N-representability conditions along a potential curve: starting from one C–H σ bond and one Si–C σ bond of the molecule CC1=C[SiH2]C1

We compare three geometries.
A. The molecule C₄H₈Si (SMILES CC1=C[SiH2]C1, with its heavy atoms numbered from the left). Bond lengths in Å: Si–C5 1.93; C5–H13 1.09.
B. The molecule C₄H₈Si, with its C5–H13 bond stretched from 1.09 to 1.65 Å. Bond lengths in Å: Si–C5 1.93.
C. The molecule C₄H₈Si, with its C5–H13 bond stretched from 1.09 to 2.30 Å. Bond lengths in Å: Si–C5 1.93.

We keep 4 electrons in 4 atom-centred combinations of RHF/6-31G orbitals, and freeze the other 42. They are 1 = sp(Si→C5), 2 = sp(C5→Si), 3 = sp(C5→H13), 4 = s(H13). At C, 3 = p(C5→H13).

H = Σ h_pq E_pq + ½ Σ (pq|rs)(E_pq E_rs − δ_qr E_ps), where E_pq = a_p†a_q + b_p†b_q, and a and b annihilate up and down electrons. Our bounds are for this finite model, defined by these rounded integrals, with h_pq = h_qp, (pq|rs) = (qp|rs) = (rs|pq) and all others zero. Repulsion integrals under 3 were replaced by their mean field. All energies are in millihartree. H leaves out the nuclear repulsion and the frozen electrons' energy, which change with the geometry, so only the gaps can be compared between geometries. Each integral is given at A/B/C.
h11 = −1140/−1102/−1060, h22 = −1860/−1762/−1672, h33 = −1873/−1649/−1471, h44 = −1462/−1302/−1124, h12 = −304/−319/−324, h13 = −50/−20/9, h14 = −51/−27/−9, h23 = −126/−97/−63, h24 = −39/−23/1, h34 = −412/−155/−55
(11|11) = 454/451/446, (11|22) = 364/366/364, (11|33) = 295/287/281, (11|44) = 219/190/163, (22|22) = 716/732/738, (22|33) = 613/574/549, (22|44) = 361/283/225, (33|33) = 786/671/593, (33|44) = 488/361/271, (44|44) = 811/681/597
(12|12) = 16/15/15, (13|13) = 4/5/6, (23|23) = 62/57/55, (24|24) = 6/0/0, (34|34) = 14/10/8
(11|12) = 29/28/27, (11|13) = −8/−14/−15, (11|14) = −5/−7/−8, (11|23) = 13/0/−7, (11|24) = 11/5/0, (11|34) = −4/−4/−5, (22|12) = 16/20/23, (22|13) = 7/4/0, (22|14) = 0/0/−3, (22|23) = 26/15/3, (22|24) = 21/9/0, (22|34) = −20/−24/−26, (33|12) = −5/0/7, (33|13) = 20/19/15, (33|23) = 22/25/18, (33|24) = 10/5/0, (33|34) = 0/−16/−19, (44|12) = 4/6/6, (44|13) = 16/15/12, (44|23) = 19/21/16, (44|24) = −15/−3/0, (44|34) = 22/−4/−10
(12|13) = 0/−3/−3, (12|23) = 5/0/0, (13|23) = 0/0/5, (23|24) = −3/−5/−5, (23|34) = 6/4/3, (24|34) = −3/0/0

We want one set of conditions that bounds the energy E of the lowest singlet well at all three geometries. Which are needed where? The variational 2-RDM (two-electron reduced density matrix) lower bound, or bootstrap, is a semidefinite program. Its unknowns are the one- and two-body moments (expectation values), and it minimizes ⟨H⟩ under conditions that the true state meets. The moments that it finds, the minimizer, need not be those of any state. They can be taken real, and averaged over spin rotations. We start with the sum rules ⟨N⟩ = 4, ⟨E_pq N⟩ = 4⟨E_pq⟩ and ⟨S²⟩ = 0, and with ⟨O†O⟩ ≥ 0 for every O that removes two electrons (the P condition), adds two (Q) or moves one (G). At each step we try further conditions, going on to larger ones, up to a limit, if none gains much. We shortlist them by their results, and from that list keep the cheapest that lowers the largest gap at least nine tenths as much as the best.

For orbital 1, say, α1 = a1†a1, β1 = b1†b1, α1′ = 1 − α1, n1 = E11, q1 = n1 − 1, S1 is its spin, and s1 projects on single occupation. Numbers are computed in floating point unless they are called proved. Proved bounds are rounded outwards. Unproved energies and gains can be off by 1 in their last digit, as we round them so that they add up. Working uses the printed numbers, an expectation value given without working uses the unrounded moments, and a 0 may be a small number rounded.

The upper bounds come from trial states. Their main configurations are given as the number of electrons in each orbital, with their weights rounded down.
At A, the lowest singlet eigenvector is at −5208.930, with 1111 32.2%, 0211 19.6%, 1120 15.1%, 1102 8.1%, 0220 7.8%, 0202 6.0%.
At B, the lowest singlet eigenvector is at −4521.565, with 1111 37.7%, 0211 23.3%, 1120 8.6%, 1102 8.4%, 0202 7.1%, 2011 7.0%.
At C, the lowest singlet eigenvector is at −4079.866, with 1111 43.6%, 0211 25.9%, 2011 8.4%, 1102 7.3%, 0202 6.7%, 1120 3.7%.

Step 1. P, Q and G leave gaps of 0.822, 1.459 and 2.187.

We look at A. We show a few of the moments, rounded, in units of 10⁻⁴. We mostly pick ones that differ a lot from the trial state's, or that a test below depends on.
moment | meaning | trial state | minimizer
S1·S2 | spin correlation of sp(Si→C5) and sp(C5→Si) | −4166 | −4194
S1·S3 | spin correlation of sp(Si→C5) and sp(C5→H13) | −105 | −133
S1·S4 | spin correlation of sp(Si→C5) and s(H13) | 99 | 131
S2·S3 | spin correlation of sp(C5→Si) and sp(C5→H13) | 97 | 130
S2·S4 | spin correlation of sp(C5→Si) and s(H13) | −105 | −132
E21² | a pair from sp(Si→C5) to sp(C5→Si) | 3766 | 3737
E32² | a pair from sp(C5→Si) to sp(C5→H13) | −75 | −82
Against the trial state, the minimizer changes the terms of H that move no electrons by −1.74. Among the others, it saves most on moving a pair from sp(Si→C5) to sp(C5→Si) (−0.05), then a pair from sp(C5→Si) to sp(C5→H13) (−0.04), then an electron from sp(Si→C5) to s(H13) (−0.04).

To find the numbered tests, we scan thousands of simple inequalities at the minimizer, and pick a few that it breaks, favouring short ones with a large estimated gain.

Erdahl's T1 condition is ⟨O†O + OO†⟩ ≥ 0 for any sum O of products of three annihilators. The three-body terms cancel.
(1) This tests the amplitude for moving an electron from sp(Si→C5) to sp(C5→H13) with the T1 operators u = a1a2b4, v = b2a3a4 and w = b1a2a4, writing (u,v) for ⟨u†v + vu†⟩.
(u,u) = ⟨α1α2β4 + α1′α2′β4′⟩ = ⟨1 − α1 − α2 − β4 + α1α2 + α1β4 + α2β4⟩ = 1
(v,v) = ⟨β2α3α4 + β2′α3′α4′⟩ = ⟨1 − β2 − α3 − α4 + β2α3 + β2α4 + α3α4⟩ = 2
(w,w) = ⟨β1α2α4 + β1′α2′α4′⟩ = ⟨1 − β1 − α2 − α4 + β1α2 + β1α4 + α2α4⟩ = 2709
(u,v) = 0
(u,w) = ⟨−a1†b4†b1a4⟩ = 87
(v,w) = ⟨a3†b2†b1a2⟩ = −59
For O = 20u − 13v − w, (O,O) = 400(1) + 169(2) + 2709 − 520(0) − 40(87) + 26(−59) = −1567, which is impossible. The trial state gives 650. Mixing in 1567/2217 ≈ 71% of the trial state would repair it, so alone it can close at most that much of the gap.

We look at B.
moment | meaning | trial state | minimizer
S1·S2 | spin correlation of sp(Si→C5) and sp(C5→Si) | −4101 | −4147
S1·S4 | spin correlation of sp(Si→C5) and s(H13) | 163 | 219
S2·S3 | spin correlation of sp(C5→Si) and sp(C5→H13) | 167 | 223
E32² | a pair from sp(C5→Si) to sp(C5→H13) | −90 | −104
E32E42 | electrons from sp(C5→Si) to sp(C5→H13) and from sp(C5→Si) to s(H13) | 72 | 230
Against the trial state, the minimizer changes the terms of H that move no electrons by −3.09. Among the others, it saves most on moving two electrons from sp(C5→Si) to sp(C5→H13) and s(H13) (−0.16), then a pair from sp(C5→Si) to sp(C5→H13) (−0.08), then a pair from sp(Si→C5) to sp(C5→Si) (−0.08).

(2) This tests the spins and occupations of sp(Si→C5), sp(C5→Si) and sp(C5→H13) with the T1 operators u = a1a2b3, v = a3a4b4 and w = b1a2a3.
(u,u) = ⟨α1α2β3 + α1′α2′β3′⟩ = ⟨1 − α1 − α2 − β3 + α1α2 + α1β3 + α2β3⟩ = 0
(v,v) = ⟨α3α4β4 + α3′α4′β4′⟩ = ⟨1 − α3 − α4 − β4 + α3α4 + α3β4 + α4β4⟩ = 1
(w,w) = ⟨β1α2α3 + β1′α2′α3′⟩ = ⟨1 − β1 − α2 − α3 + β1α2 + β1α3 + α2α3⟩ = 2914
(u,v) = 0
(u,w) = ⟨−a1†b3†b1a3⟩ = −149
(v,w) = ⟨−a4†b4†b1a2⟩ = 90
For O = 20u − 8v + w, (O,O) = 400(0) + 64(1) + 2914 − 320(0) + 40(−149) − 16(90) = −4422, which is impossible. The trial state gives 1182. So alone it can close at most 4422/5604 ≈ 79% of the gap.

We look at C. The unit is now 10⁻⁵.
moment | meaning | trial state | minimizer
s1 | sp(Si→C5) singly occupied | 54989 | 55605
q2q3 | excess electrons in sp(C5→Si) times excess electrons in p(C5→H13) | −5238 | −5937
S1·S4 | spin correlation of sp(Si→C5) and s(H13) | 1918 | 2580
S2·S3 | spin correlation of sp(C5→Si) and p(C5→H13) | 2117 | 2832
E32² | a pair from sp(C5→Si) to p(C5→H13) | −986 | −1474
Against the trial state, the minimizer changes the terms of H that move no electrons by −3.75. Among the others, it saves most on moving a pair from sp(C5→Si) to p(C5→H13) (−0.27), then two electrons from sp(C5→Si) to p(C5→H13) and s(H13) (−0.19), then a pair from sp(Si→C5) to sp(C5→Si) (−0.12).

(3) X = α1 + β1 + α2 + β2 + β3 − 2 takes integer values, so X(X − 1) ≥ 0.
⟨½X(X − 1)⟩ = ⟨3 − 2 α1 − 2 β1 − 2 α2 − 2 β2 − 2 β3 + α1β1 + α1α2 + β1α2 + α1β2 + β1β2 + α1β3 + β1β3 + α2β2 + α2β3 + β2β3⟩ = −7, which is impossible. The trial state gives 43. So alone it can close at most 7/50 ≈ 14% of the gap.

T2 is like T1, but for products of a creator followed by two annihilators. Braces limit O to some orbitals. Three sets in braces give the orbitals for each of O's three factors.
A condition's cost is its number of Lagrange multipliers: one for an equation or inequality, and r(r + 1)/2 for each spin block with r rows, which makes 424 for P, Q and G. Its gain is the rise in the bound when we add it and solve again.
To search for good orbitals for a type of condition, we estimate the gains of many choices at one geometry, solve with up to three of the most promising, and list the best at that geometry. Other candidates may just take the orbitals of a numbered test. In all we solve with 12 conditions, and list 7.
condition | cost | gain at A | gain at B | gain at C | largest gap
(1) alone | 1 | 0.081 | 0.032 | 0.000 | 2.187
(2) alone | 1 | 0.003 | 0.358 | 0.533 | 1.654
(3) alone | 1 | 0.000 | 0.000 | 0.004 | 2.183
T1 on {2}{4}{1,3} | 13 | 0.121 | 0.359 | 0.152 | 2.035
T1 on {1,2,3} | 37 | 0.153 | 0.470 | 0.921 | 1.266
T2 on {1,2,3}†{4}{3,4} | 51 | 0.104 | 0.401 | 0.666 | 1.521
T1 on {2}{1,2,3}{2,3,4} | 61 | 0.400 | 0.678 | 1.005 | 1.182
We keep T1 on {1,2,3}, and the gaps become 0.669, 0.989 and 1.266.

Step 2. The largest gap is at C. The unit is now 10⁻⁴.
moment | meaning | trial state | minimizer
q2q3 | excess electrons in sp(C5→Si) times excess electrons in p(C5→H13) | −524 | −590
S1·S3 | spin correlation of sp(Si→C5) and p(C5→H13) | −228 | −260
S2·S3 | spin correlation of sp(C5→Si) and p(C5→H13) | 212 | 243
E43 | an electron from p(C5→H13) to s(H13) | 7968 | 7964
E32² | a pair from sp(C5→Si) to p(C5→H13) | −99 | −143

(4) This tests the amplitude for moving two electrons from sp(C5→Si) and p(C5→H13) to sp(Si→C5) and s(H13) with the T1 operators u = a1a2b3, v = a1b2a3 and w = a1b1a4.
(u,u) = ⟨α1α2β3 + α1′α2′β3′⟩ = ⟨1 − α1 − α2 − β3 + α1α2 + α1β3 + α2β3⟩ = 11
(v,v) = ⟨α1β2α3 + α1′β2′α3′⟩ = ⟨1 − α1 − β2 − α3 + α1β2 + α1α3 + β2α3⟩ = 2568
(w,w) = ⟨α1β1α4 + α1′β1′α4′⟩ = ⟨1 − α1 − β1 − α4 + α1β1 + α1α4 + β1α4⟩ = 1964
(u,v) = ⟨−a2†b3†b2a3⟩ = 162
(u,w) = ⟨−a4†b1†b3a2⟩ = 57
(v,w) = ⟨a4†b1†b2a3⟩ = 1691
For O = 20u − 2v + w, (O,O) = 400(11) + 4(2568) + 1964 − 80(162) + 40(57) − 4(1691) = −808, which is impossible. The trial state gives 660. So alone it can close at most 808/1468 ≈ 55% of the gap.

T2′ extends T2 by letting each of its two squares add its own single annihilators, on any of the same orbitals, to O.
We solve with 7 conditions, and list 4.
condition | cost | gain at A | gain at B | gain at C | largest gap
(4) alone | 1 | 0.000 | 0.024 | 0.043 | 1.223
T1 on {1,2} | 3 | 0.000 | 0.000 | 0.000 | 1.266
T2′ on {2}†{3,4}{3,4} | 56 | 0.000 | 0.000 | 0.000 | 1.266
T1 on {3,4}{3,4}{1,2,4} | 58 | 0.315 | 0.476 | 0.577 | 0.689
We keep T1 on {3,4}{3,4}{1,2,4}, and the gaps become 0.354, 0.513 and 0.689.

Step 3. The largest gap is at C.
moment | meaning | trial state | minimizer
s4 | s(H13) singly occupied | 7847 | 7858
S1·S3 | spin correlation of sp(Si→C5) and p(C5→H13) | −228 | −256
S2·S4 | spin correlation of sp(C5→Si) and s(H13) | −235 | −264
E31 | an electron from sp(Si→C5) to p(C5→H13) | −527 | −580
E41E32 | electrons from sp(Si→C5) to s(H13) and from sp(C5→Si) to p(C5→H13) | 135 | 190

(5) This tests the amplitude for moving two electrons from sp(Si→C5) and sp(C5→Si) to p(C5→H13) and s(H13) with the T1 operators u = a3a4b4, v = a1b1a2 and w = b1a2a4.
(u,u) = ⟨α3α4β4 + α3′α4′β4′⟩ = ⟨1 − α3 − α4 − β4 + α3α4 + α3β4 + α4β4⟩ = 3
(v,v) = ⟨α1β1α2 + α1′β1′α2′⟩ = ⟨1 − α1 − β1 − α2 + α1β1 + α1α2 + β1α2⟩ = 8
(w,w) = ⟨β1α2α4 + β1′α2′α4′⟩ = ⟨1 − β1 − α2 − α4 + β1α2 + β1α4 + α2α4⟩ = 2586
(u,v) = 0
(u,w) = ⟨a3†b4†b1a2⟩ = 96
(v,w) = ⟨−a4†a1 + a4†a1β1 + a4†a1α2⟩ = −81
For O = 20u − 8v − w, (O,O) = 400(3) + 64(8) + 2586 − 320(0) − 40(96) + 16(−81) = −838, which is impossible. The trial state gives 841.

We solve with 11 conditions, and list 6.
condition | cost | gain at A | gain at B | gain at C | largest gap
(5) with any coefficients | 6 | 0.000 | 0.003 | 0.012 | 0.677
T1 on {1}{3}{2,3,4} | 18 | 0.029 | 0.042 | 0.047 | 0.642
(5) for every choice of orbitals | 24 | 0.000 | 0.001 | 0.011 | 0.678
T1 on {2,3,4} | 37 | 0.005 | 0.008 | 0.106 | 0.583
T2 on {1,2,4}†{4}{2,3} | 99 | 0.022 | 0.004 | 0.091 | 0.598
T1 on {1,4}{1,2,4}{2,3,4} | 146 | 0.295 | 0.357 | 0.415 | 0.274
We keep T1 on {1,4}{1,2,4}{2,3,4}, and the gaps become 0.059, 0.156 and 0.274.

Step 4. The largest gap is at C.
moment | meaning | trial state | minimizer
q1q4 | excess electrons in sp(Si→C5) times excess electrons in s(H13) | −497 | −515
q2q3 | excess electrons in sp(C5→Si) times excess electrons in p(C5→H13) | −524 | −541
q2q4 | excess electrons in sp(C5→Si) times excess electrons in s(H13) | 489 | 506
E31 | an electron from sp(Si→C5) to p(C5→H13) | −527 | −547
E43 | an electron from p(C5→H13) to s(H13) | 7968 | 7966

We can ask that a few orbitals have a positive reduced density matrix, with only the electron numbers and spins that the other orbitals can complete. Its higher moments are new unknowns, shared with any other condition on those orbitals.
We solve with 11 conditions, and list 6.
condition | cost | gain at A | gain at B | gain at C | largest gap
T1 on {1,2,4} | 37 | 0.000 | 0.000 | 0.000 | 0.274
T2′ on {1,2} | 81 | 0.000 | 0.000 | 0.000 | 0.274
T1 on {3,4}{1,2,4}{1,3,4} | 146 | 0.009 | 0.015 | 0.040 | 0.234
all of T1 | 220 | 0.017 | 0.029 | 0.056 | 0.218
density matrices of {1,2,3}, {1,3,4} and {2,3,4} | 234 | 0.059 | 0.156 | 0.274 | 0.000
T2 on {1,2,4}†{2,3,4}{2,3,4} | 423 | 0.000 | 0.000 | 0.016 | 0.258
We keep the density matrices of {1,2,3}, {1,3,4} and {2,3,4}, and the gaps become 0.000, 0.000 and 0.000.

The non-parallelity error, the largest gap less the smallest, has gone from 1.365 to 0.000. For comparison, P, Q and G would leave 0.042, 0.127 and 0.218 with all of T1 at a cost of 220, or 0.001, 0.005 and 0.000 with all of T2′ at a cost of 2928.

For the conditions that we kept, the Lagrange multipliers write H as a constant plus terms with nonnegative expectation values (a sum-of-squares certificate, too long to print). Rounding them and the trial states, checking in exact arithmetic and rounding the result outwards proves −5208.930 ≤ E(A) ≤ −5208.929, −4521.566 ≤ E(B) ≤ −4521.565 and −4079.867 ≤ E(C) ≤ −4079.866.